Raising a lower bound a few operators at a time: one C–C σ bond and two C–H σ bonds of cyclopropanone with its C2–C4 bond stretched to 1.70 Å

Cyclopropanone (C₃H₄O, SMILES O=C1CC1, with its heavy atoms numbered from the left), with its C2–C4 bond stretched from 1.46 to 1.70 Å. Bond lengths in Å: C4–H7, C4–H8 1.07. We keep 6 electrons in 6 delocalized RHF/6-31G* orbitals, named by their main parts, and freeze the other 24. Filled in the mean field: 1 = σ(C4–H7) + σ(C4–H8) + σ(C2–C4), 2 = σ(C4–H7) − σ(C4–H8), 3 = σ(C2–C4). Empty: 4 = σ*(C2–C4), 5 = σ*(C4–H7) + σ*(C4–H8), 6 = σ*(C4–H7) − σ*(C4–H8).

Let a_p and b_p remove an up and a down electron from orbital p, and E_pq = a_p†a_q + b_p†b_q. Then H = Σ h_pq E_pq + ½ Σ (pq|rs) (E_pq E_rs − δ_qr E_ps) is defined by these rounded integrals, with h_pq = h_qp and (pq|rs) = (qp|rs) = (rs|pq). Any others are set to zero. That can drop small repulsion integrals, apart from their mean field, which we add to h. With that and the rounding, this H is only a model of the active space. Energies are in millihartree.
h11 = −3111, h22 = −2813, h33 = −2625, h44 = −2010, h55 = −2045, h66 = −2027, h13 = 22, h14 = 187, h15 = −320, h26 = −307, h34 = 323, h35 = 127, h45 = −12
(11|11) = 569, (11|22) = 525, (11|33) = 433, (11|44) = 409, (11|55) = 533, (11|66) = 518, (22|22) = 532, (22|33) = 403, (22|44) = 377, (22|55) = 507, (22|66) = 529, (33|33) = 522, (33|44) = 513, (33|55) = 388, (33|66) = 418, (44|44) = 552, (44|55) = 359, (44|66) = 399, (55|55) = 553, (55|66) = 513, (66|66) = 562
(12|12) = 144, (13|13) = 68, (14|14) = 41, (15|15) = 96, (16|16) = 50, (23|23) = 22, (24|24) = 13, (25|25) = 71, (26|26) = 115, (34|34) = 134, (35|35) = 30, (36|36) = 19, (45|45) = 17, (46|46) = 21, (56|56) = 110
(11|13) = −30, (11|14) = −45, (11|15) = 82, (11|26) = 47, (11|34) = −96, (11|35) = −27, (11|45) = −7, (22|13) = −38, (22|14) = −33, (22|15) = 35, (22|26) = 41, (22|34) = −89, (22|35) = −19, (22|45) = −3, (33|13) = 51, (33|14) = −23, (33|15) = 64, (33|26) = 79, (33|34) = 12, (33|35) = −20, (33|45) = 15, (44|13) = 67, (44|14) = −29, (44|15) = 67, (44|26) = 89, (44|34) = 42, (44|35) = −11, (44|45) = 12, (55|13) = −61, (55|14) = −20, (55|15) = 61, (55|26) = 12, (55|34) = −99, (55|35) = −33, (66|13) = −27, (66|14) = −41, (66|15) = 40, (66|26) = 60, (66|34) = −98, (66|35) = −21, (66|45) = −2
(12|16) = −15, (12|23) = −33, (12|24) = −7, (12|25) = −60, (12|36) = 32, (12|46) = −37, (12|56) = 109, (13|14) = −26, (13|15) = −2, (13|26) = 26, (13|34) = 36, (13|35) = 20, (13|45) = −10, (14|15) = −18, (14|26) = −30, (14|34) = 37, (14|35) = −6, (14|45) = 16, (15|26) = 72, (15|34) = −32, (15|35) = −38, (15|45) = 10, (16|23) = 16, (16|24) = −16, (16|25) = 47, (16|36) = −9, (16|46) = −5, (16|56) = −36, (23|24) = −10, (23|25) = 18, (23|56) = −33, (24|25) = −6, (24|36) = −6, (24|46) = 11, (24|56) = 4, (25|36) = −24, (25|46) = 14, (25|56) = −68, (26|34) = −25, (26|35) = −31, (26|45) = 13, (34|35) = 23, (34|45) = 6, (35|45) = −17, (36|46) = −16, (36|56) = 27, (46|56) = −25

E₀ is the lowest energy of this finite-basis H for 6 electrons with total spin 0. ⟨H⟩ is linear in the moments γ_pq = ⟨E_pq⟩ and Γ(pq|rs) = ⟨E_pq E_rs⟩ − δ_qr γ_ps, the spin-free one- and two-electron reduced density matrices (RDMs). As H is real, we can take the state to be real, with γ_pq = γ_qp and Γ(pq|rs) = Γ(rs|pq) = Γ(qp|sr). Minimizing ⟨H⟩ over all values of the moments that meet a chosen set of necessary conditions is a semidefinite program, and gives a lower bound (the variational 2-RDM method, or bootstrap).

Our operators are the excitations E_pq, the triplet excitations M_pq = √6 b_p†a_q, the singlet pairs S_pq = b_q a_p + b_p a_q, the triplet pairs T_pq = √6 a_q a_p, the hole pairs S† and T†, and c_p = √2 a_p and c†. The square roots only clear fractions. Averaging a state over all directions of its spin leaves γ and Γ unchanged, so we always do so, for trial states too. Then γ and Γ determine the averages of our operators' products. Normal ordering gives
⟨E_pq†E_rs⟩ = δ_pr γ_qs + Γ(qp|rs)
⟨M_pq†M_rs⟩ = 3δ_pr γ_qs − Γ(qp|rs) − 2Γ(qs|rp)
⟨S_pq†S_rs⟩ = Γ(pr|qs) + Γ(ps|qr)
⟨T_pq†T_rs⟩ = Γ(pr|qs) − Γ(ps|qr)
For holes, add 2δ_pq w_rs + 2δ_rs w_pq − δ_ps w_rq − δ_rq w_ps to each Γ(pq|rs), where w = δ − γ.

The N-representability conditions that we impose are:
- Sum rules, two for the number of electrons and one for the total spin: Σ γ_pp = 6, Σ_r Γ(pq|rr) = 5γ_pq and Σ_r Γ(pr|rq) = −γ_pq.
- Box bounds: 0 ≤ γ_pp ≤ 2, 0 ≤ Γ(pp|qq) ≤ 4, and any other γ is within ±1 and Γ within ±2.
- ⟨A†A⟩ ≥ 0 for each single operator A above.
- The square O†O has ⟨O†O⟩ ≥ 0 for every real combination O of the operators in a chosen basis, so that their moment matrix ⟨A†B⟩ is positive semidefinite. It has a block for each type of operator, and the constant 1 counts as type E. Complete blocks give the P (S, T), Q (S†, T†) and G (E, M) conditions.

This H is small enough to diagonalize, so we do that first. To make a trial state, we take the main kets of the exact lowest state, and optimize and round their amplitudes. This trial state, which we don't normalize, gives an upper bound. In its kets, pq creates the singlet pair a_p†b_q† + a_q†b_p†, and pp creates a_p†b_p†.
ψ = 200|11 22 33⟩ − 23|11 22 44⟩ − 13|11 33 66⟩ − 9|22 33 55⟩ − 8|11 33 55⟩ + 6|12 33 56⟩ + 6|13 22 44⟩ − 5|13 22 55⟩ − 4|22 33 44⟩ − 4|22 33 66⟩ − 3|11 22 45⟩ − 3|11 22 55⟩ − 3|11 23 56⟩ − 2|11 23 46⟩ + 2|11 44 66⟩ − 2|12 33 46⟩ − 2|13 22 45⟩ + 2|22 33 45⟩ + 2|22 44 55⟩ − |12 44 56⟩ + |14 26 33⟩ + |15 22 34⟩ − |15 26 33⟩ + |33 55 66⟩
Its energy is U ≈ −10550.078, and its correlation energy, counted from its first ket, is 51. The orbitals hold 1.99, 1.98, 1.97, 0.03, 0.02 and 0.02 electrons, each rounded separately. By the gap we mean U minus the lower bound, and by a gain or loss a rise or fall of the lower bound. We also solve with complete blocks beforehand, and use that bound and E₀ to judge our progress and decide when to stop.

We start from 36 operators, and add 30 by a quick search that, after each solve, takes the candidate with the highest estimated gain per operator. That gives this basis:
Complete blocks: S, T
Block E: E12, E13, E14, E15, E21, E25, E26, E31, E32, E34, E35, E36, E41, E43, E51, E62
Block S†: S11†, S13†, S14†, S22†, S26†, S33†, S34†, S44†, S55†, S66†
Block T†: T12†, T24†, T25†, T36†
The bound is then −10598.8.

At each step we look for single operators or small groups that would rule out the current minimizer, and shortlist them, mainly by cheap estimates that use ψ. We try each candidate by solving again, and keep the one that raises the bound most per operator. Those that we show or work through are picked afterwards: the winner, and a sample that favours large gains and violations. Choices are made before rounding, and ties or very near ties are broken arbitrarily. Gains, losses and computed bounds follow from the rounded gaps, so a very small gain or loss shows as zero. Moments, matrix entries, weights and other diagnostics are each rounded from unrounded values, so they can disagree in the last digits, or show as zero when small. Numbers are computed in floating point unless they are called proved. Proved bounds are rounded outwards, and the windows between them come from the printed numbers, as do percentages. By the minimizer we mean the optimal moments, taken near their analytic centre if they aren't unique.

The dual solution is a certificate: it writes ⟨H⟩ as the bound plus nonnegative terms, such as weighted squares. A term's slack is its value in ψ, so the slacks add up to the gap and show where the bound, or ψ, falls short. In a tight certificate, an operator's square can therefore have a large weight only if the operator nearly annihilates ψ. A certificate's split into squares isn't unique, so squares that we quote in different places can come from different splits.

Step 1. The gap is 48.7. We try 30 candidates.
Terms with most slack, taking at most one from each block: the square of S56 − 0.46 S16 − 0.43 S25 − 0.25 S46 + … with weight 203 has 10; the square of E26 + 0.87 E15 − 0.69 E34 − 0.48 E35 + … with weight 77 has 4.2.
As a check, we then solve for each operator not yet in block E, with these gains: the constant → 0.9; E11 → 1.2; E16 → 1.3; E22 → 0.6; E23 → 0.1; E24 → 0.1; E33 → 2.6; E42 → 0.0; E44 → 1.1; E45 → 0.9; E46 → 1.2; E52 → 2.2; E53 → 1.6; E54 → 1.1; E55 → 1.8; E56 → 4.1; E61 → 0.6; E63 → 0.3; E64 → 1.3; E65 → 3.6; E66 → 4.6.
And for each not yet in block S†: S12† → 0.0; S15† → 3.7; S16† → 0.0; S23† → 0.0; S24† → 0.0; S25† → 0.0; S35† → 0.6; S36† → 0.0; S45† → 0.6; S46† → 0.0; S56† → 0.0.
And for each not yet in block T†: T13† → 0.0; T14† → 0.0; T15† → 0.0; T16† → 4.7; T23† → 1.6; T26† → 0.0; T34† → 0.0; T35† → 0.0; T45† → 0.0; T46† → 0.1; T56† → 0.0.
The best of these is also the best of our candidates. We keep T16†. Since T16† puts an electron into the nearly full orbital 1, it nearly annihilates ψ, and its square averages to only 0.035 there. The new certificate has T16† in the square of T16† + 0.64 T25† − 0.37 T12† − 0.31 T24† + …, with weight 42, and its cross terms with T16† supply 54 of the coefficient 218 of Γ(12|65) in ⟨H⟩.

If a square averages to −v at the minimizer, forcing it up to zero should raise the bound by about kv²/2, where k is its stiffness. A new operator often gains more than that, since it allows other squares too. One extra solve gives the stiffness of every square: 1/k = gᵀ(∇²Φ)⁻¹g, where g is the gradient of that average with respect to the independent moments, and Φ = −μ Σ log det is the interior-point solver's barrier, summed over the blocks and scalar inequalities, at the central path's point with μ = gap/200.

Step 2. The gap is 44.0. We try 29 candidates, and show 7.
Slack in each block or other part of the certificate, leaving out any that rounds to zero: single operators 2.7, E 10.2, S 23.6, S† 3.0, T 3.1, T† 1.4.
(a) The minimizer has Γ(12|61) = 0.09 (0.00 in ψ; coefficient −30 in ⟨H⟩, counting every term with this moment) and Γ(16|65) = 0.04 (0.00 in ψ; coefficient −72 in ⟨H⟩). For A = E16, B = E12, C = E56 and D = E52,
⟨A†A⟩ = γ66 + Γ(16|61) = 0
⟨A†B⟩ = γ26 + Γ(12|61) = 0.043, ⟨B†B⟩ = γ22 + Γ(12|21) = 0.02
⟨A†C⟩ = Γ(16|65) = 0.043, ⟨B†C⟩ = Γ(12|65) = −0.02, ⟨C†C⟩ = γ66 + Γ(56|65) = 0.01
⟨A†D⟩ = Γ(16|25) = −0.16, ⟨B†D⟩ = Γ(12|25) = 0.08, ⟨C†D⟩ = γ26 + Γ(25|56) = −0.03, ⟨D†D⟩ = γ22 + Γ(25|52) = 1.94
So O = A − 0.7B − 0.7C + 0.1D has ⟨O†O⟩ = −0.14, against 0.015 in ψ.
Adding E16, E52 and E56 would give the enlarged matrix the lowest eigenvalue −0.10, whose eigenvector's square has stiffness 980, which suggests a gain of 4.9. They gain 11.5, and separately they gain 2.7, 2.1 and 3.3.
(b) The minimizer has γ15 = −0.04 (0.00 in ψ; coefficient −640 in ⟨H⟩) and Γ(11|22) = 3.85 (3.94 in ψ). For A = T12†, B = T25† and C = T23†,
⟨A†A⟩ = 6 − 3γ11 − 3γ22 + Γ(11|22) − Γ(12|21) = 0.024
⟨A†B⟩ = 3γ15 + Γ(12|25) − Γ(15|22) = −0.024, ⟨B†B⟩ = 6 − 3γ22 − 3γ55 + Γ(22|55) − Γ(25|52) = 0.046
⟨A†C⟩ = 3γ13 + Γ(12|23) − Γ(13|22) = −0.038, ⟨B†C⟩ = −3γ35 + Γ(22|35) − Γ(23|52) = −0.027, ⟨C†C⟩ = 6 − 3γ22 − 3γ33 + Γ(22|33) − Γ(23|32) = 0.07
So O = A + 0.7B + 0.6C has ⟨O†O⟩ = −0.030, against 0.019 in ψ.
Adding T23† would give eigenvalue −0.033 and stiffness 240, so we expect 0.1. It gains 0.4.
Gains from other candidates: E16 → 2.7; E44 → 0.8; E66 → 2.7; S12†, S16† and S25† → 6.0; S15† → 2.9.
We keep E16, E52 and E56.

Step 3. The gap is 32.5. We try 30 candidates, and show 7.
Slack by part: single operators 1.4, E 8.6, S 16.2, S† 2.0, T 2.2, T† 2.1.
Terms with most slack: the square of S56 − 0.44 S46 − 0.42 S25 + 0.18 S12 + … with weight 167 has 5; the square of E26 + 0.9 E15 − 0.71 E35 − 0.57 E34 + … with weight 116 has 3.6.
(a) The minimizer has γ34 = 0.009 (0.000 in ψ; coefficient 646 in ⟨H⟩) and Γ(23|42) = 0.026 (0.000 in ψ; coefficient −20 in ⟨H⟩). For A = T24†, B = T23† and C = T16†,
⟨A†A⟩ = 6 − 3γ22 − 3γ44 + Γ(22|44) − Γ(24|42) = 0.058
⟨A†B⟩ = −3γ34 + Γ(22|34) − Γ(23|42) = −0.074, ⟨B†B⟩ = 6 − 3γ22 − 3γ33 + Γ(22|33) − Γ(23|32) = 0.060
⟨A†C⟩ = Γ(12|64) − Γ(14|62) = 0.035, ⟨B†C⟩ = Γ(12|63) − Γ(13|62) = 0.002, ⟨C†C⟩ = 6 − 3γ11 − 3γ66 + Γ(11|66) − Γ(16|61) = 0.03
So O = A + 0.9B − 0.6C has ⟨O†O⟩ = −0.060, against 0.052 in ψ.
Adding T23† would give eigenvalue −0.038 and stiffness 95, so we expect 0.1. It gains 0.2.
(b) The minimizer has Γ(14|45) = 0.035 (0.00 in ψ; coefficient 32 in ⟨H⟩), Γ(13|45) = 0.032 (0.012 in ψ; coefficient −20 in ⟨H⟩), Γ(45|54) = −0.020 (0.001 in ψ; coefficient 17 in ⟨H⟩), γ33 = 1.96, γ34 = 0.009, γ44 = 0.044, Γ(13|31) = −1.94, Γ(13|41) = −0.007 and Γ(14|41) = −0.031. For O = E54 − 0.8 E14 − 0.7 E13,
⟨O†O⟩ = [γ44 + Γ(45|54)] + 0.64[γ44 + Γ(14|41)] + 0.49[γ33 + Γ(13|31)] − 1.6Γ(14|45) − 1.4Γ(13|45) + 1.12[γ34 + Γ(13|41)] = 0.024 + 0.008 + 0.010 − 0.056 − 0.045 + 0.002 = −0.057, against 0.029 in ψ.
Adding E54 would give eigenvalue −0.040 and stiffness 530, so we expect 0.4. It gains 1.1.
Gains from other candidates: E53 → 2.6; E61 → 2.2; E65 → 0.2; S12† and S25† → 3.7; S15† → 1.7.
We keep E53.

Step 4. The gap is 29.94. We try 28 candidates, and show 10.
The off-diagonal moments that lower the minimizer's energy most, relative to ψ, are Γ(11|15) = −0.08 (0.00 in ψ; coefficient 164 in ⟨H⟩), Γ(26|33) = −0.07 (0.00 in ψ; coefficient 158 in ⟨H⟩) and Γ(16|25) = −0.13 (−0.05 in ψ; coefficient 94 in ⟨H⟩).
The minimizer has Γ(12|42) = 0.012 (0.000 in ψ; coefficient −14 in ⟨H⟩), γ22 = 1.960 (1.982 in ψ), Γ(24|65) = 0.013 (0.000 in ψ; coefficient 8 in ⟨H⟩), γ44 = 0.044, γ66 = 0.032, Γ(12|21) = −1.946, Γ(12|65) = −0.015, Γ(24|42) = −0.032 and Γ(56|65) = −0.009. For O = E12 − E24 + 0.8 E56,
⟨O†O⟩ = [γ22 + Γ(12|21)] + [γ44 + Γ(24|42)] + 0.64[γ66 + Γ(56|65)] − 2Γ(12|42) + 1.6Γ(12|65) − 1.6Γ(24|65) = 0.014 + 0.012 + 0.015 − 0.024 − 0.024 − 0.021 = −0.028, against 0.0062 in ψ.
Adding E24 would give eigenvalue −0.016 and stiffness 1800, so we expect 0.23. It gains 0.38.
Other candidates:
add | lowest eigenvector of the enlarged matrix | eigenvalue −v | eigenvector's square in ψ | k | kv²/2 | gain
E54 | 0.6 E54 − 0.5 E13 − 0.5 E14 − 0.2 E26 + … | −0.035 | 0.010 | 580 | 0.36 | 1.00
E61 | 0.7 E16 + 0.6 E25 − 0.3 E21 + 0.09 E61 + … | −0.015 | 0.011 | 12000 | 1.4 | 2.08
E63 | 0.7 E25 − 0.4 E21 + 0.4 E16 − 0.06 E63 + … | −0.0060 | 0.013 | 14000 | 0.25 | 0.71
E65 | 0.6 E56 − 0.5 E65 + 0.4 E12 − 0.3 E21 + … | −0.0078 | 0.0066 | 2900 | 0.09 | 0.27
M15, M22 | 0.8 M22 + 0.6 M15 | −0.071 | 0.020 | 610 | 1.5 | 2.98
S12†, S25† | 0.7 S12† − 0.7 S25† | −0.070 | 0.010 | 1400 | 3.4 | 3.82
S15† | 0.7 S15† + 0.7 S11† − 0.1 S13† + 0.06 S26† + … | −0.12 | 0.008 | 130 | 0.94 | 1.47
S35† | 0.7 S35† − 0.7 S33† − 0.3 S13† − 0.1 S11† + … | −0.092 | 0.015 | 71 | 0.30 | 0.64
T23† | 0.7 T23† + 0.6 T24† + 0.3 T25† − 0.2 T16† + … | −0.040 | 0.024 | 88 | 0.07 | 0.24
We keep E61. The new certificate has E61 in the square of E16 + E25 − 0.45 E36 + 0.08 E61 + …, with weight 106, and its cross terms with E61 supply 16 of the coefficient 50 of Γ(16|16) in ⟨H⟩.

Step 5. The gap is 27.86. We try 28 candidates, and show 11.
(a) The minimizer has Γ(15|22) = 0.04 (0.00 in ψ; coefficient 70 in ⟨H⟩) and Γ(12|25) = 0.030 (0.000 in ψ; coefficient −120 in ⟨H⟩). For A = S12† and B = S25†,
⟨A†A⟩ = 2 − γ11 − γ22 + Γ(11|22) + Γ(12|21) = 0.01
⟨A†B⟩ = −γ15 + Γ(12|25) + Γ(15|22) = 0.080, ⟨B†B⟩ = 2 − γ22 − γ55 + Γ(22|55) + Γ(25|52) = 0.02
So O = A − 0.9B has ⟨O†O⟩ = −0.12, against 0.019 in ψ.
Adding S12† and S25† would give eigenvalue −0.065 and stiffness 1400, so we expect 3.0. They gain 3.49, though neither helps alone.
(b) The minimizer has Γ(33|35) = 0.063 (0.00 in ψ; coefficient −40 in ⟨H⟩), γ33 = 1.960, γ35 = 0.010, γ55 = 0.033, Γ(33|33) = 1.959, Γ(33|55) = 0.027 and Γ(35|53) = −0.021. For O = S35† − 0.7 S33†,
⟨O†O⟩ = [2 − γ33 − γ55 + Γ(33|55) + Γ(35|53)] + 0.49[4 − 4γ33 + 2Γ(33|33)] − 1.4[2Γ(33|35) − 2γ35] = 0.013 + 0.038 − 0.148 = −0.097, against 0.056 in ψ.
Adding S35† would give eigenvalue −0.10 and stiffness 66, so we expect 0.33. It gains 0.54.
(c) The minimizer has Γ(12|25) = 0.030 (0.000 in ψ; coefficient −120 in ⟨H⟩), γ22 = 1.961 (1.982 in ψ), Γ(15|22) = 0.041 (0.00 in ψ; coefficient 70 in ⟨H⟩), Γ(11|55) = 0.01, Γ(15|51) = 0.00 and Γ(22|22) = 1.961. For O = M22 + 0.7 M15,
⟨O†O⟩ = [3γ22 − 3Γ(22|22)] + 0.49[3γ55 − 2Γ(11|55) − Γ(15|51)] − 1.4[2Γ(12|25) + Γ(15|22)] = 0.000 + 0.039 − 0.141 = −0.102, against 0.030 in ψ.
Adding M15 and M22 would give eigenvalue −0.069 and stiffness 630, so we expect 1.5. They gain 2.71.
Gains from other candidates: E11 and E22 → 2.59; E24 → 0.94; E42 → 0.65; E45 → 0.84; E46 → 0.78; S15† → 1.32; S45† → 0.33; T23† → 0.18.
We keep S12† and S25†. Since S25† puts an electron into the nearly full orbital 2, it nearly annihilates ψ, and its square averages to only 0.011 there. The new certificate has S25† in the square of S12† − 0.91 S25†, with weight 39, and its cross terms with S25† supply −72 of the coefficient −120 of Γ(12|25) in ⟨H⟩.

Step 6. The gap is 24.37. We try 30 candidates, and show 13.
Terms with most slack: the square of S56 − 0.76 S46 − 0.38 S25 + 0.19 S12 + … with weight 118 has 2.9; the square of E26 + 0.98 E15 − 0.43 E34 − 0.4 E35 + … with weight 151 has 2.1; the square of S22† + 0.99 S33† + 0.94 S34† + 0.88 S11† + … with weight 23 has 0.8.
(a) The minimizer has Γ(33|35) = 0.065 (0.00 in ψ; coefficient −40 in ⟨H⟩), γ33 = 1.961, γ35 = 0.007, γ55 = 0.03, Γ(33|33) = 1.961, Γ(33|55) = 0.02 and Γ(35|53) = −0.02. For O = S35† − 0.8 S33†,
⟨O†O⟩ = [2 − γ33 − γ55 + Γ(33|55) + Γ(35|53)] + 0.64[4 − 4γ33 + 2Γ(33|33)] − 1.6[2Γ(33|35) − 2γ35] = 0.009 + 0.050 − 0.186 = −0.127, against 0.064 in ψ.
Adding S35† would give eigenvalue −0.12 and stiffness 80, so we expect 0.58. It gains 0.74.
(b) The minimizer has Γ(12|64) = 0.018 (0.006 in ψ; coefficient −74 in ⟨H⟩) and γ22 = 1.967 (1.982 in ψ). For A = E12, B = E46 and C = E25,
⟨A†A⟩ = γ22 + Γ(12|21) = 0.016
⟨A†B⟩ = Γ(12|64) = 0.0182, ⟨B†B⟩ = γ66 + Γ(46|64) = 0.018
⟨A†C⟩ = Γ(12|52) = 0.008, ⟨B†C⟩ = Γ(25|64) = −0.009, ⟨C†C⟩ = γ55 + Γ(25|52) = 0.024
So O = A − B − 0.6C has ⟨O†O⟩ = −0.014, against 0.025 in ψ.
Adding E46 would give eigenvalue −0.015 and stiffness 1700, so we expect 0.19. It gains 0.33.
(c) The minimizer has Γ(11|22) = 3.907 (3.940 in ψ) and Γ(12|25) = 0.019 (0.000 in ψ; coefficient −120 in ⟨H⟩). For A = S12†, B = S25† and C = S56†,
⟨A†A⟩ = 2 − γ11 − γ22 + Γ(11|22) + Γ(12|21) = 0.016
⟨A†B⟩ = −γ15 + Γ(12|25) + Γ(15|22) = 0.018, ⟨B†B⟩ = 2 − γ22 − γ55 + Γ(22|55) + Γ(25|52) = 0.019
⟨A†C⟩ = Γ(15|26) + Γ(16|25) = −0.21, ⟨B†C⟩ = −γ26 + Γ(25|56) + Γ(26|55) = 0.03, ⟨C†C⟩ = 2 − γ55 − γ66 + Γ(55|66) + Γ(56|65) = 1.97
So O = A − 0.6B + 0.1C has ⟨O†O⟩ = −0.025, against 0.0077 in ψ.
Adding S56† would give eigenvalue −0.017 and stiffness 7700, so we expect 1.1. It gains 1.08.
Gains from other candidates: E11 and E22 → 0.98; E22 and E33 → 1.46; E33 → 0.20; E44 → 0.42; E63 → 0.59; M22 and M35 → 0.59; S16† → 0.13; S23† → 0.83; S36† → 0.19; T23† → 0.21.
We keep S56†. To see why S12† and S56† go together, note that S12†|12 33 56⟩ = −2 S56†|11 22 33⟩ and S12†|15 26 33⟩ = S56†|11 22 33⟩. In ψ, |12 33 56⟩, |15 26 33⟩ and |11 22 33⟩ have amplitudes 6, −1 and 200, so they cancel in S12† + 0.065 S56†. Its square averages to 0.0013 in ψ, against 0.010 for S12† alone. The new certificate has S56† in the square of S12† − 0.65 S25† + 0.1 S56†, with weight 60.

Step 7. The gap is 23.29. We try 29 candidates, and show 10.
Slack by part: single operators 1.6, E 4.9, S 11.3, S† 2.3, T 2.0, T† 1.2.
(a) The minimizer has Γ(33|35) = 0.08 (0.00 in ψ; coefficient −40 in ⟨H⟩) and Γ(23|52) = −0.08 (0.00 in ψ; coefficient 36 in ⟨H⟩). For A = M35, B = M22 and C = M33,
⟨A†A⟩ = 3γ55 − 2Γ(33|55) − Γ(35|53) = 0.05
⟨A†B⟩ = −Γ(22|35) − 2Γ(23|52) = 0.22, ⟨B†B⟩ = 3γ22 − 3Γ(22|22) = 0
⟨A†C⟩ = 3γ35 − 3Γ(33|35) = −0.20, ⟨B†C⟩ = −Γ(22|33) − 2Γ(23|32) = 0.01, ⟨C†C⟩ = 3γ33 − 3Γ(33|33) = 0
So O = A − 0.8B + 0.8C has ⟨O†O⟩ = −0.63, against 0.036 in ψ.
Adding M22, M33 and M35 would give eigenvalue −0.27 and stiffness 17, so we expect 0.62. They gain 0.71.
(b) The minimizer has Γ(23|52) = −0.08 (0.00 in ψ; coefficient 36 in ⟨H⟩) and Γ(22|35) = −0.06 (0.00 in ψ; coefficient −38 in ⟨H⟩). For A = S23† and B = S25†,
⟨A†A⟩ = 2 − γ22 − γ33 + Γ(22|33) + Γ(23|32) = 0.01
⟨A†B⟩ = −γ35 + Γ(22|35) + Γ(23|52) = −0.15, ⟨B†B⟩ = 2 − γ22 − γ55 + Γ(22|55) + Γ(25|52) = 0.02
So O = A + B has ⟨O†O⟩ = −0.27, against 0.014 in ψ.
Adding S23† would give eigenvalue −0.15 and stiffness 91, so we expect 1.0. It gains 1.65.
Gains from other candidates: E23 → 0.91; E42 → 0.95; E46 → 0.30; E54 → 0.78; M22 and M35 → 0.70; S16† → 0.22; S35† → 0.88; T23† → 0.26.
We keep S23†. The new certificate has S23† in the square of S12† − 0.57 S23† − 0.22 S25† + 0.13 S56†, with weight 39, and its cross terms with S23† supply −45 of the coefficient −76 of Γ(13|22) in ⟨H⟩.

Step 8. The gap is 21.64. We try 29 candidates, and show 9.
(a) The minimizer has Γ(26|33) = −0.06 (0.00 in ψ; coefficient 158 in ⟨H⟩). For A = S36† and B = S23†,
⟨A†A⟩ = 2 − γ33 − γ66 + Γ(33|66) + Γ(36|63) = 0.015
⟨A†B⟩ = −γ26 + Γ(23|36) + Γ(26|33) = −0.031, ⟨B†B⟩ = 2 − γ22 − γ33 + Γ(22|33) + Γ(23|32) = 0.023
So O = A + 0.9B has ⟨O†O⟩ = −0.022, against 0.034 in ψ.
Adding S36† would give eigenvalue −0.017 and stiffness 680, so we expect 0.10. It gains 0.23.
(b) The minimizer has Γ(23|42) = 0.032 (0.000 in ψ; coefficient −20 in ⟨H⟩) and γ34 = 0.006 (0.000 in ψ; coefficient 646 in ⟨H⟩). For A = T24† and B = T23†,
⟨A†A⟩ = 6 − 3γ22 − 3γ44 + Γ(22|44) − Γ(24|42) = 0.033
⟨A†B⟩ = −3γ34 + Γ(22|34) − Γ(23|42) = −0.068, ⟨B†B⟩ = 6 − 3γ22 − 3γ33 + Γ(22|33) − Γ(23|32) = 0.059
So O = A + 0.8B has ⟨O†O⟩ = −0.038, against 0.052 in ψ.
Adding T23† would give eigenvalue −0.041 and stiffness 170, so we expect 0.14. It gains 0.33.
(c) The minimizer has Γ(16|24) = 0.17 (0.01 in ψ; coefficient −32 in ⟨H⟩) and Γ(11|22) = 3.921 (3.940 in ψ). For A = S12†, B = S46† and C = S56†,
⟨A†A⟩ = 2 − γ11 − γ22 + Γ(11|22) + Γ(12|21) = 0.020
⟨A†B⟩ = Γ(14|26) + Γ(16|24) = 0.22, ⟨B†B⟩ = 2 − γ44 − γ66 + Γ(44|66) + Γ(46|64) = 1.96
⟨A†C⟩ = Γ(15|26) + Γ(16|25) = −0.16, ⟨B†C⟩ = −γ45 + Γ(45|66) + Γ(46|65) = −0.01, ⟨C†C⟩ = 2 − γ55 − γ66 + Γ(55|66) + Γ(56|65) = 1.97
So O = A − 0.1B + 0.1C has ⟨O†O⟩ = −0.017, against 0.014 in ψ.
Adding S46† would give eigenvalue −0.020 and stiffness 4400, so we expect 0.88. It gains 1.24.
Gains from other candidates: E11 → 0.15; E11 and E22 → 0.81; E42 → 1.13; E54 → 0.69; S15† → 0.59; S35† → 0.28.
We keep S46†.

Step 9. The gap is 20.40. We try 29 candidates, and show 10.
Off the diagonal, the energy is lowered most by Γ(26|33) = −0.06 (0.00 in ψ; coefficient 158 in ⟨H⟩), Γ(11|15) = −0.05 (0.00 in ψ; coefficient 164 in ⟨H⟩), Γ(26|26) = −0.19 (−0.13 in ψ; coefficient 115 in ⟨H⟩) and Γ(15|15) = −0.16 (−0.09 in ψ; coefficient 96 in ⟨H⟩).
add | eigenvector | −v | in ψ | k | kv²/2 | gain
E23 | 0.7 E16 − 0.6 E23 + 0.3 E32 + 0.1 E21 + … | −0.012 | 0.012 | 1100 | 0.08 | 0.23
E54 | 0.6 E54 − 0.5 E14 − 0.5 E13 − 0.3 E26 + … | −0.036 | 0.012 | 710 | 0.46 | 0.70
E63 | 0.8 E25 − 0.4 E36 − 0.3 E12 − 0.07 E63 + … | −0.0094 | 0.011 | 9800 | 0.43 | 1.05
E64 | 0.6 E25 + 0.6 E64 − 0.4 E21 − 0.4 E36 + … | −0.012 | 0.015 | 950 | 0.07 | 0.23
M11, M15 | 0.8 M11 − 0.6 M15 | −0.077 | 0.025 | 63 | 0.19 | 0.26
S15† | 0.7 S15† + 0.6 S11† + 0.3 S13† + 0.1 S33† + … | −0.069 | 0.0056 | 150 | 0.36 | 0.58
S24† | 0.8 S24† − 0.6 S23† − 0.2 S25† − 0.1 S12† + … | −0.0093 | 0.013 | 850 | 0.04 | 0.15
S35† | 0.7 S13† − 0.7 S35† + 0.3 S33† + 0.07 S14† + … | −0.059 | 0.014 | 170 | 0.30 | 0.36
S45† | 0.6 S13† + 0.5 S11† + 0.5 S22† − 0.1 S45† + … | −0.027 | 0.020 | 1500 | 0.55 | 1.17
T14†, T35† | 0.9 T14† − 0.5 T35† | −0.014 | 0.029 | 1700 | 0.17 | 0.30
We keep S45†. The new certificate has S45† in the square of S13† + 0.82 S11† − 0.72 S34† − 0.15 S45† + …, with weight 33, and its cross terms with S45† supply −17 of the coefficient −36 of Γ(14|15) in ⟨H⟩.

Step 10. The gap is 19.23. We try 29 candidates, and show 11.
(a) The minimizer has Γ(11|15) = −0.047 (0.00 in ψ; coefficient 164 in ⟨H⟩), γ11 = 1.977, γ15 = −0.013, γ55 = 0.025, Γ(11|11) = 1.975, Γ(11|55) = 0.005 and Γ(15|51) = −0.003. For O = S15† + 0.8 S11†,
⟨O†O⟩ = [2 − γ11 − γ55 + Γ(11|55) + Γ(15|51)] + 0.64[4 − 4γ11 + 2Γ(11|11)] + 1.6[2Γ(11|15) − 2γ15] = 0.000 + 0.027 − 0.109 = −0.082, against 0.016 in ψ.
Adding S15† would give eigenvalue −0.069 and stiffness 140, so we expect 0.33. It gains 0.45.
(b) The minimizer has Γ(55|66) = 0.032 (0.005 in ψ) and Γ(56|56) = 0.012 (0.007 in ψ; coefficient 110 in ⟨H⟩). For A = M56 and B = M65,
⟨A†A⟩ = 3γ66 − 2Γ(55|66) − Γ(56|65) = 0.019
⟨A†B⟩ = −3Γ(56|56) = −0.036, ⟨B†B⟩ = 3γ55 − 2Γ(55|66) − Γ(56|65) = 0.021
So O = A + B has ⟨O†O⟩ = −0.032, against 0.024 in ψ.
Adding M56 and M65 would give eigenvalue −0.016 and stiffness 880, so we expect 0.11. They gain 0.13.
Gains from other candidates: E33 → 0.04; E42 → 0.50; E63 → 0.96; E64 → 0.18; E65 → 0.15; M11 and M15 → 0.19; S24† → 0.06; S35† → 0.36; T23† → 0.26.
We keep E63.

Step 11. The gap is 18.27. We try 28 candidates, and show 7.
Gains from some candidates: E54 → 0.59; M11 and M15 → 0.25; S15† → 0.50; S16† → 0.53; S35† → 0.48; S36† → 0.36; T23† → 0.28.
A larger group can help where its members can't. So when progress is slow, we may also add many of a block's operators at once, and repeatedly drop those that the certificate needs least. Of the groups along the way that are small enough for one step (never over 14) and keep over 15% of the gain that the pruning starts with, we take the one that gains most per operator. Blocks that are hardly violated or lack fewer than four operators are left out. A dash means that the operators added gain too little to be worth pruning, or that pruning left no such group.
block | lowest eigenvalue if complete | missing operators | gain from all | group left by pruning | its gain | per operator
E | −0.070 | 15 | 4.38 | 1, E33, E44 | 1.92 | 0.64
M | −0.17 | 36 | 7.25 | M11, M15, M22, M26, M34, M41, M43, M51, M53, M62 | 3.62 | 0.36
S† | −0.082 | 5 | 2.16 | S15†, S16† | 1.56 | 0.78
T† | −0.045 | 10 | 1.43 | – | – | –
We keep S15† and S16†.

Step 12. The gap is 16.71. We try 45 candidates, and show 6.
Slack by part: single operators 0.9, E 3.4, S 4.3, S† 4.7, T 3.1, T† 0.3.
Gains from some candidates: E46 → 0.31; E54 → 0.29; M11, M33 and M66 → 0.24; M26, M43 and M62 → 0.12; S24† → 0.30; T14†, T34† and T35† → 0.45.
We again try pruning whole blocks.
block | lowest eigenvalue if complete | missing operators | gain from all | group left by pruning | its gain | per operator
E | −0.025 | 15 | 3.00 | 1, E33, E42, E44, E46, E54 | 1.81 | 0.30
M | −0.14 | 36 | 5.93 | M15, M22, M26, M34, M41, M43, M51, M53, M62 | 2.94 | 0.33
T† | −0.019 | 10 | 0.88 | T14†, T15†, T34†, T35† | 0.63 | 0.16
We keep M15, M22, M26, M34, M41, M43, M51, M53 and M62.

Step 13. The gap is 13.77. We try 29 candidates, and show 8.
Terms with most slack: the square of E26 + 0.76 E15 − 0.61 E34 − 0.45 E35 + … with weight 171 has 1.6; the square of S24 − 0.94 S16 − 0.91 S36 − 0.62 S25 + … with weight 21 has 1.0.
(a) The minimizer has Γ(12|64) = 0.029 (0.006 in ψ; coefficient −74 in ⟨H⟩). For A = S24† and B = S16†,
⟨A†A⟩ = 2 − γ22 − γ44 + Γ(22|44) + Γ(24|42) = 0.012
⟨A†B⟩ = Γ(12|64) + Γ(14|62) = 0.0188, ⟨B†B⟩ = 2 − γ11 − γ66 + Γ(11|66) + Γ(16|61) = 0.014
So O = A − 0.9B has ⟨O†O⟩ = −0.011, against 0.023 in ψ.
Adding S24† would give eigenvalue −0.013 and stiffness 2800, so we expect 0.24. It gains 0.43.
(b) The minimizer has Γ(13|45) = 0.029 (0.012 in ψ; coefficient −20 in ⟨H⟩), γ33 = 1.962, γ44 = 0.040, Γ(13|31) = −1.955 and Γ(45|54) = −0.011. For O = E13 − 0.7 E54,
⟨O†O⟩ = [γ33 + Γ(13|31)] + 0.49[γ44 + Γ(45|54)] − 1.4Γ(13|45) = 0.007 + 0.014 − 0.041 = −0.020, against 0.018 in ψ.
Adding E54 would give eigenvalue −0.021 and stiffness 2000, so we expect 0.44. It gains 0.85.
(c) The minimizer has Γ(35|54) = 0.011 (0.000 in ψ; coefficient −34 in ⟨H⟩) and Γ(55|55) = 0.018 (0.010 in ψ). For A = M34, B = M55, C = M26 and D = M43,
⟨A†A⟩ = 3γ44 − 2Γ(33|44) − Γ(34|43) = 0.1080
⟨A†B⟩ = −Γ(34|55) − 2Γ(35|54) = −0.0112, ⟨B†B⟩ = 3γ55 − 3Γ(55|55) = 0.0146
⟨A†C⟩ = −2Γ(23|46) − Γ(26|43) = −0.0299, ⟨B†C⟩ = −2Γ(25|56) − Γ(26|55) = −0.0146, ⟨C†C⟩ = 3γ66 − 2Γ(22|66) − Γ(26|62) = 0.059
⟨A†D⟩ = −3Γ(34|34) = 0.728, ⟨B†D⟩ = −Γ(34|55) − 2Γ(35|54) = −0.011, ⟨C†D⟩ = −2Γ(24|36) − Γ(26|34) = −0.088, ⟨D†D⟩ = 3γ33 − 2Γ(33|44) − Γ(34|43) = 5.87
So O = A + B + 0.5C − 0.11D has ⟨O†O⟩ = −0.0066, against 0.027 in ψ.
Adding M55 would give eigenvalue −0.010 and stiffness 1800, so we expect 0.09. It gains 0.18.
Gains from other candidates: E46 → 0.67; E65 → 0.76; E66 → 0.12; M35 → 0.56; T14†, T34† and T35† → 0.45.
We keep E54.

Step 14. The gap is 12.92. We try 29 candidates, and show 10.
Off the diagonal, the energy is lowered most by Γ(26|33) = −0.04 (0.00 in ψ; coefficient 158 in ⟨H⟩), Γ(22|34) = 0.030 (0.000 in ψ; coefficient −178 in ⟨H⟩) and Γ(15|26) = −0.106 (−0.079 in ψ; coefficient 144 in ⟨H⟩).
add | eigenvector | −v | in ψ | k | kv²/2 | gain
1 | 0.7 E26 − 0.4 E35 + 0.4 E15 + 0.03 + … | −0.0010 | 0.0039 | 45000 | 0.02 | 0.09
E23 | 0.6 E16 − 0.5 E23 + 0.4 E36 + 0.2 E21 + … | −0.0046 | 0.0089 | 2900 | 0.03 | 0.11
E45 | 0.6 E45 − 0.6 E35 − 0.3 E31 + 0.3 E13 + … | −0.017 | 0.0055 | 1200 | 0.17 | 0.62
E65 | 0.5 E65 + 0.5 E21 − 0.5 E56 − 0.4 E12 + … | −0.0087 | 0.0046 | 9700 | 0.37 | 0.72
M14 | 0.7 M26 + 0.6 M14 + 0.3 M34 + 0.2 M22 + … | −0.018 | 0.0040 | 850 | 0.14 | 0.24
M35 | 0.7 M35 − 0.5 M26 + 0.5 M34 − 0.3 M15 + … | −0.034 | 0.0068 | 590 | 0.34 | 0.68
M44 | 0.7 M44 − 0.5 M34 − 0.4 M22 + 0.1 M15 + … | −0.013 | 0.0076 | 930 | 0.08 | 0.17
S24† | 0.7 S24† − 0.5 S23† − 0.5 S16† + 0.1 S25† + … | −0.015 | 0.011 | 2300 | 0.26 | 0.39
T13†, T14†, T34† | 0.8 T34† + 0.4 T14† + 0.4 T13† | −0.012 | 0.0027 | 1600 | 0.12 | 0.35
T14†, T34† | 0.9 T34† + 0.5 T14† | −0.0064 | 0.0031 | 4000 | 0.08 | 0.15
We keep E65.

In tables, O combines the new operators, and perhaps some already in the basis, so that its square has a negative average at the minimizer.

Steps 15 and 16, showing only what we keep:
step | gap | add | O | ⟨O†O⟩ | in ψ | gain
15 | 12.20 | M35 | M34 + 0.9 M35 − 0.15 M43 + 0.05 M51 − 0.05 M53 | −0.028 | 0.013 | 0.57
16 | 11.63 | E45 | E35 − 0.8 E45 + 0.5 E15 | −0.027 | 0.012 | 0.62

With 28 operators added, the bound is −10561.09 and the gap is 11.01. We stop here to keep the program small.

To judge what completing one block would gain, we can add up kv²/2 over the negative eigenvectors that it would have at the last minimizer:
block | lowest eigenvalue | Σ kv²/2 | gain
E | −0.019 | 1.4 | 3.40
M | −0.037 | 1.5 | 1.84
S† | −0.0080 | 0.13 | 0.39
T† | −0.010 | 0.16 | 0.51
Completing every block, which gives all of P, Q and G, would leave a gap of 5.96. Adding the T1 and T2 conditions as well, ⟨O†O + OO†⟩ ≥ 0 for every cubic O, would leave 1.136.

To see which of the first 15 choices still matter, we take each out of the final basis in turn:
operators | gain when added | loss if removed now
T16† | 4.7 | 0.33
E16, E52, E56 | 11.5 | 7.52
E53 | 2.6 | 3.00
E61 | 2.08 | 1.32
S12†, S25† | 3.49 | 5.37
S56† | 1.08 | 2.79
S23† | 1.65 | 1.10
S46† | 1.24 | 2.19
S45† | 1.17 | 0.49
E63 | 0.96 | 0.74
S15†, S16† | 1.56 | 1.59
M15, M22, M26, M34, M41, M43, M51, M53, M62 | 2.94 | 4.99
E54 | 0.85 | 0.60
E65 | 0.72 | 0.60
M35 | 0.57 | 0.63

The sum-of-squares certificate for the conditions that we chose, rounded to rational numbers and verified in exact arithmetic, proves E₀ ≥ −10561.09. These are some of its main squares:
weight | operator | slack
292 | E26 + 0.44 E15 − 0.2 E35 + 0.09 E62 + … | 0.9
154 | E34 + 0.3 E35 + 0.23 E31 − 0.16 E15 + … | 0.6
72 | S11† + 0.66 S22† + 0.39 S33† − 0.19 S34† + … | 0.4
60 | S34 + 0.91 S44 + 0.31 S15 + 0.26 S26 + … | 0.3
44 | M26 + 0.6 M15 + 0.22 M22 − 0.17 M34 + … | 0.3
29 | M34 + 0.43 M35 + 0.35 M22 − 0.21 M15 + … | 0.1
Note that E26|11 33 66⟩ = E62|11 22 33⟩. These kets have amplitudes −13 and 200 in ψ, so they cancel in E26 + 0.065 E62. Its square averages to 0.0046 in ψ, against 0.013 for E26 alone.

With the trial state, we have proved −10561.09 ≤ E₀ ≤ −10550.07, a window of 11.02, or 22% of ψ's correlation energy. Our earlier diagonalization gave E₀ ≈ −10551.18, so the lower bound is off by 9.91 and the upper by 1.11.